First stop band for sound in a laminate of three layers

Longitudinal waves cross an infinite laminate of period 1, obeying −(p u′)′ = λ w u with λ = (2πν)². Its layers have thicknesses d = 0.1, 0.5 and 0.4, moduli p = 4, 10 and 1, and densities w = 12, 5 and 8. Bound the frequencies ν₁ and ν₂ at the edges of the first gap.

Bounds are rounded outwards (lower ones down, upper ones up). Percentages come from the printed numbers, and those after “at least” are rounded down.

The edges are the two lowest antiperiodic eigenvalues λⱼ = 1/xⱼ, and by Hadamard's theorem the period's transfer matrix has (2 + tr T)/4 = Π(1 − λxⱼ). A layer with r = d/p, m = wd and φ² = λrm multiplies (u, pu′) by [[cos φ, r sin φ/φ], [−λm sin φ/φ, cos φ]]. The running product T is a power series with exact rational coefficients, shown here cut short and rounded:

through layer | r | m | T₁₁ | T₁₂ | T₂₁ | T₂₂
1 | 0.025 | 1.2 | 1 − 0.015λ + 0.0000375λ² | 0.025 − 0.000125λ | −1.2λ + 0.006λ² | 1 − 0.015λ + 0.0000375λ²
2 | 0.05 | 2.5 | 1 − 0.1375λ + 0.0031760λ² | 0.075 − 0.0034792λ | −3.7λ + 0.17058λ² | 1 − 0.14λ + 0.0032406λ²
3 | 0.4 | 3.2 | 1 − 2.2575λ + 0.54341λ² | 0.475 − 0.19281λ | −6.9λ + 3.6613λ² | 1 − 1.02λ + 0.22344λ²

The full, unrounded product has
(2 + tr T)/4 ≈ 1 − 0.819375 λ + 0.1917125 λ² − 0.01761289 λ³ + 0.0008647952 λ⁴ − 2.641416×10⁻⁵ λ⁵ + …

The xⱼ are the Green's operator's eigenvalues, all positive, and Newton's identities give its traces sₙ = Σ xⱼⁿ:
s₁ = Σr Σm/4 = 0.475×6.9/4 = 0.819375
s₂ ≈ 0.819375 s₁ − 0.1917125 × 2 ≈ 0.2879504
s₃ ≈ 0.819375 s₂ − 0.1917125 s₁ + 0.01761289 × 3 ≈ 0.1316936
s₄ ≈ 0.819375 s₃ − 0.1917125 s₂ + 0.01761289 s₁ − 0.0008647952 × 4 ≈ 0.06367513
s₅ ≈ 0.819375 s₄ − 0.1917125 s₃ + 0.01761289 s₂ − 0.0008647952 s₁ + 2.641416×10⁻⁵ × 5 ≈ 0.03142162

Since x₁ ≤ s₁, ν₁ ≥ 0.175 (Lyapunov, Krein). The ratio sₙ/sₙ₋₁ bounds x₁ from below, being a weighted mean of the xⱼ. Likewise the roots of (s₃ − xs₂)(s₅ − xs₄) = (s₄ − xs₃)² are Ritz values, and bound x₁ and x₂ from below. From these s₂ to s₅, x² − 0.667551x + 0.0841711 ≈ 0, so x₁ ≥ 0.49880 and x₂ ≥ 0.168. Each leaves less of s₅ for the other: x₁⁵ + x₂⁵ ≤ s₅, with x₂ ≤ x₁, gives x₁ ≤ 0.50013 and x₂ ≤ 0.223. The exact traces confirm all four. Without rounding, in terms of ν = 1/(2π√x), and ending at other traces, against a true gap of about 0.140462 (uncertified, from the roots of 2 + tr T):

last trace | ν₁ | ν₂ | share of the gap proved
1 | ≥ 0.175 | ≥ 0.248 | none
2 | [0.217, 0.269] | ≥ 0.258 | none
3 | [0.223, 0.236] | ≥ 0.276 | 28.5%
4 | [0.2245, 0.2276] | [0.299, 0.559] | 50.8%
5 | [0.22505, 0.22535] | [0.337, 0.388] | 79.5%
6 | [0.225126, 0.225146] | [0.3590, 0.3688] | 95.3%
7 | [0.2251313, 0.2251325] | [0.3644, 0.3661] | 99.1%
8 | [0.2251316, 0.2251318] | [0.36540, 0.36568] | 99.9%
9 | [0.2251316, 0.2251317] | [0.365562, 0.365607] | 99.98%

Nine traces take 18 ms and forbid 0.2251317 < ν < 0.365562, a band 48% as wide as its central frequency. By their upper bounds, the two edges supply at least 60% and 23% of s₁, and 94% and 5.1% of s₃. The travel time is Σ√(rm) ≈ 0.173 + 0.354 + 1.13, so Bragg's condition gives ν ≈ 0.302, inside the gap.